The ground-state spin of spins 5/2 on a doubly bridged pair of tetrahedra

All 8 sites have spin s = 5/2. H = Σ J Sᵢ·Sⱼ over 14 bonds:
J = 3 on 1–2, 1–3, 1–4, 2–3, 2–4, 3–4, 5–6, 5–7, 5–8, 6–7, 6–8, 7–8
J = 2 on 3–6, 4–5
Without diagonalizing, which total spin from 0 to 20 has the least energy E(S)? M is the total Sᶻ.

Bounds are rounded outwards (lower ones down, upper ones up). Differences and the percentage come from the printed bounds.

Lieb–Mattis fails on the loop 1–2–3–1, with its 3 antiferromagnetic bonds. A best collinear state turns 2, 3, 5, 7 down and frustrates 1–4, 2–3, 5–7, 6–8, for an energy −250 + 2×75 = −100 and |M| = 0.

S(A) sums the spins on the sites A, and a ⊗ b → c gives the sizes of two spins and of their sum. In a coupled state Sᵢ acts as gᵢS(A) (projection theorem), with g = 1 at first. Joining A to B adds the energy K times the product S(A)·S(B), where K = Σ J gᵢgⱼ over the bonds between them:
  Align S(3,5) to 5: g = 1/2.
  Align S(4,6) to 5: g = 1/2.
  S₁ with S₂, 5/2 ⊗ 5/2 → 0: product (0 − 8.75 − 8.75)/2 = −8.75, K = 3, energy −26.25.
  S(3,5) with S(4,6), 5 ⊗ 5 → 0: product (0 − 30 − 30)/2 = −30, K = 2×3×(1/2)×(1/2) + 2×2×(1/2)×(1/2) = 2.5, energy −75.
  S₇ with S₈, 5/2 ⊗ 5/2 → 0: product (0 − 8.75 − 8.75)/2 = −8.75, K = 3, energy −26.25.
So min E ≤ −2×26.25 − 75 = −127.5, with S = 0. A matrix-product state certifies E(0) ≤ −127.8. Any sector with a lower bound above that is out.

Split H − 6M into solvable pieces, whose minima add up to a lower bound. M′ is a piece's own M:
  2 S₃·S₆ is least at 5/2 ⊗ 5/2 → 0: 2×(−8.75) = −17.5; likewise S₄·S₅
  1.5 S(1,2,3,4)² − 6M′ is least at spin 1: 1.5×2 − 6×1 = −3; likewise S(5,6,7,8)²
The pieces' fields total 6 on every site. Subtract the squares' s(s+1) terms, 105. The sum is −2×17.5 − 2×3 − 105 = −146, so at M = S, E(S) ≥ −146 + 6S. That reaches −127.8 at S ≈ 3.03, and excludes S ≥ 4.

A moment bound minimizes ⟨H⟩ requiring only ⟨O†O⟩ ≥ 0 for spin polynomials O of a given degree (at degree 3, scalars and vectors on connected sites), and that S² acts as S(S+1) in the moments used. Optimality adds two facts about a sector's lowest state: ⟨[H, Sᵢ·Sⱼ×Sₖ]⟩ = 0, and ⟨[O, [H, O]]⟩ ≥ 0 for O = Σ c Sᵢ·Sⱼ. Certified bounds on E(S) (costs are for S = 0), with a dash where one wasn't run:
S | multiplets | degree 1 (7 moments, <0.1 s) ≥ | degree 2 (67, <0.1 s) ≥ | + optimality (67, <0.1 s) ≥ | + degree 3 (278, 0.7 s) ≥ | trial ≤
0 | 2666 | −140.01 | −127.84 | −127.84 | −127.81 | −127.80
1 | 7700 | −138.51 | −126.31 | −126.30 | −126.14 | −125.75
2 | 11,900 | −135.51 | −123.26 | – | – | –
3 | 14,875 | −131.01 | −118.66 | – | – | –
The spins not listed are already excluded.

Degree 1 removes none; degree 2 removes S = 1, 2 and 3. E(0) is enclosed to 0.01 (0.0078% of 127.8). So the ground state has S = 0, as the collinear state suggests. The lowest level of another spin lies between −126.14 + 127.8 = 1.66 and −125.75 + 127.81 = 2.06 higher.

Uncertified, symmetrized ⟨Sᵢ·Sⱼ⟩ at S = 0 in the last relaxation (trial state in brackets), for one bond of each symmetry class: −8.75 (−8.75) on 1–2, −0.0001 (0.00) on 1–3, −7.78 (−7.78) on 3–4, −7.16 (−7.16) on 3–6.